Bounds on the spin states of a linear trimer of e_g ions with four electrons

The cluster has six orbitals and four electrons, with model parameters in eV:
- ions A and C: orbitals z² and x²−y² at ε = 0, with z² raised by 0.3; U = 3, J = 0.7
- ion B: orbitals z² and x²−y² at ε = −0.5, with z² raised by 0.3; U = 3, J = 0.7
Each atom has Σ εᵢnᵢ + U Σ nᵢ↑nᵢ↓, plus Kanamori's (U − 5J/2)nᵢnⱼ − 2J Sᵢ·Sⱼ + J(c†ᵢ↑c†ᵢ↓cⱼ↓cⱼ↑ + h.c.) for each pair of its orbitals. The hopping −t Σσ (c†ᵢσ cⱼσ + h.c.) has t = 0.8 for A(z²)–B(z²) and B(z²)–C(z²); t = 0.2 for A(x²−y²)–B(x²−y²) and B(x²−y²)–C(x²−y²).

E(S) is this finite model's lowest energy with total spin S, measured from 0.2 eV, the rounded minimum without hopping. Which spin is lowest, and how much of the Hilbert space does a proof need?

Bounds are rounded outwards (lower ones down, upper ones up). Unless stated otherwise, differences and percentages come from the printed numbers.

Write n(s) for an atom with n electrons and spin s. The atomic multiplets used below are
- A and C: 0(0) at 0; 1(1/2) at 0 and 0.3; 2(1) at 1.2; 2(0) at 2.538 and 2.6
- B: 0(0) at 0; 1(1/2) at −0.5 and −0.2; 2(1) at 0.2; 2(0) at 1.538, 1.6 and 3.062; 3(1/2) at 4.6

Sort the states of spin S into classes by the multiplet on each atom, merging classes that differ by a symmetry of the bond pattern. If a state's parts have lengths xₖ, then ⟨H⟩ ≥ Σ fₖxₖ² − 2Σ τₖₗxₖxₗ, where fₖ is class k's atomic energy and τₖₗ, for l < k, is the norm of the hopping between two classes. So this comparison matrix's lowest eigenvalue bounds E(S) from below. H also conserves the parity of the electron count in each of {A(z²), B(z²), C(z²)} and {A(x²−y²), B(x²−y²), C(x²−y²)}, so each parity sector can have its own matrix, and E(S) is at least the least of their bounds. Numerically a lowest state lies in (even, even) for S = 0 and 1 and (odd, odd) for S = 2. There the matrix has 33 classes for S = 0, 25 classes for S = 1 and four classes for S = 2, of which the table lists the main ones.

class | A B C | f | τ to earlier rows, S = 0 | τ to earlier rows, S = 1 | τ to earlier rows, S = 2 | x² at the bound, S = 0 | true weight
1 | 1(1/2) 2(1) 1(1/2) | 0 | no such state | no such state | – | – | –
2 | 1(1/2) 2(1) 1(1/2) | 0.3 | – | – | no such state | 0.313 | 0.310
3 | 2(1) 1(1/2) 1(1/2) | 0.5 | no such state | no such state | 1.13 to 1 | – | –
4 | 2(1) 1(1/2) 1(1/2) | 1.2 − 0.5 + 0.3 − 0.2 = 0.8 | 0.400 to 2 | 0.800 to 2 | no such state | 0.142 | 0.152
5 | 2(1) 1(1/2) 1(1/2) | 1.2 − 0.2 − 0.2 = 0.8 | 0.100 to 2 | 0.200 to 2 | no such state | 0.147 | 0.183
6 | 2(1) 2(1) 0(0) | 1.2 | 0.800 to 4, 0.200 to 5 | 0.800 to 4, 0.200 to 5 | no such state | 0.082 | 0.095
7 | 1(1/2) 2(0) 1(1/2) | 1.338 | 0.763 to 5 | 0.763 to 5 | no such state | 0.031 | 0.030
8 | 1(1/2) 2(0) 1(1/2) | 1.7 | 0.693 to 4, 0.173 to 5 | 0.693 to 4, 0.173 to 5 | no such state | 0.057 | 0.038
9 | 2(0) 1(1/2) 1(1/2) | 1.838 | 0.539 to 2, 0.197 to 7, 0.311 to 8 | 0.539 to 2, 0.197 to 7, 0.311 to 8 | no such state | 0.025 | 0.017
10 | 2(0) 1(1/2) 1(1/2) | 2.2 | 0.693 to 2, 0.400 to 8 | 0.693 to 2, 0.400 to 8 | no such state | 0.030 | 0.014
11 | 2(1) 0(0) 2(1) | 2.2 | 0.283 to 4, 1.13 to 5 | 0.283 to 4, 1.13 to 5 | no such state | 0.027 | 0.035
12 | 2(1) 2(0) 0(0) | 2.6 | no such state | 0.800 to 4, 0.200 to 5 | no such state | – | –
13 | 1(1/2) 2(0) 1(1/2) | 2.862 | 1.16 to 5, 0.130 to 9 | 1.16 to 5, 0.130 to 9 | no such state | 0.024 | 0.026
14 | 1(1/2) 3(1/2) 0(0) | 4.4 | 0.980 to 2, 0.980 to 6, 0.156 to 7, 0.566 to 8, 0.236 to 13 | 0.980 to 2, 0.800 to 6, 0.156 to 7, 0.566 to 8, 0.566 to 12, 0.236 to 13 | no such state | 0.039 | 0.040
the rest | … | … | … | … | … | 0.083 | 0.060

With their entries unrounded, the whole matrices' lowest eigenvalues are at least −1.081, −1.401 and −0.909. Next, keep all states below a cut in f. Alone they give an upper bound. Keeping their coupling to the rest, whose own block is replaced by floors from its comparison matrix, gives a lower bound. For S = 0 the cuts keep 10, 40, 93 and 103 of 105 states. The last row is a verified diagonalization, and the others took 0.5 s in all.

method | E(0) | E(1) | E(2)
classes by charge alone | ≥ −2.288 | ≥ −2.189 | ≥ −1.224
classes by multiplet | ≥ −1.081 | ≥ −1.401 | ≥ −0.909
classes by multiplet and parity | ≥ −1.081 | ≥ −1.401 | ≥ −0.909
cut at 1 eV | [−1.081, −0.368] | [−1.401, −0.761] | [−0.909, −0.908]
cut at 3 eV | [−1.081, −0.679] | [−0.931, −0.844] | [−0.909, −0.908]
cut at 6 eV | [−0.971, −0.964] | [−0.931, −0.930] | [−0.909, −0.908]
cut at 10 eV | [−0.971, −0.970] | [−0.931, −0.930] | [−0.909, −0.908]
all states | [−0.9703, −0.9702] | [−0.9309, −0.9308] | [−0.9087, −0.9086]

For S = 0 the multiplet bound in the sector shown misses the last row's upper end by 0.1108 eV, or 11% of |E(0)|, which measures the gain from hopping. Making the true state's couplings between classes all negative accounts for 100% of the unrounded slack; that part is interference around loops of classes. The ground state is a singlet, and the triplet is 39.3 to 39.5 meV higher. Given its upper bound, the rows down to the cut at 3 eV already exclude the other spins shown. Comparing the bounds by multiplet and parity with each other would wrongly favour S = 1.

With every hopping scaled, the bound by multiplet and parity and a numerical eigenvector give these brackets.

factor | E(0) | E(1) | E(2) | width/|E(0)|
0.25 | [−0.0754, −0.0707] | [−0.129, −0.110] | [−0.12750, −0.12749] | 6.6%
0.5 | [−0.287, −0.243] | [−0.425, −0.332] | [−0.36847, −0.36846] | 18%
1.5 | [−2.331, −2.115] | [−2.741, −2.008] | [−1.46538, −1.46537] | 10%
2 | [−3.687, −3.342] | [−4.146, −3.170] | [−2.02652, −2.02651] | 10%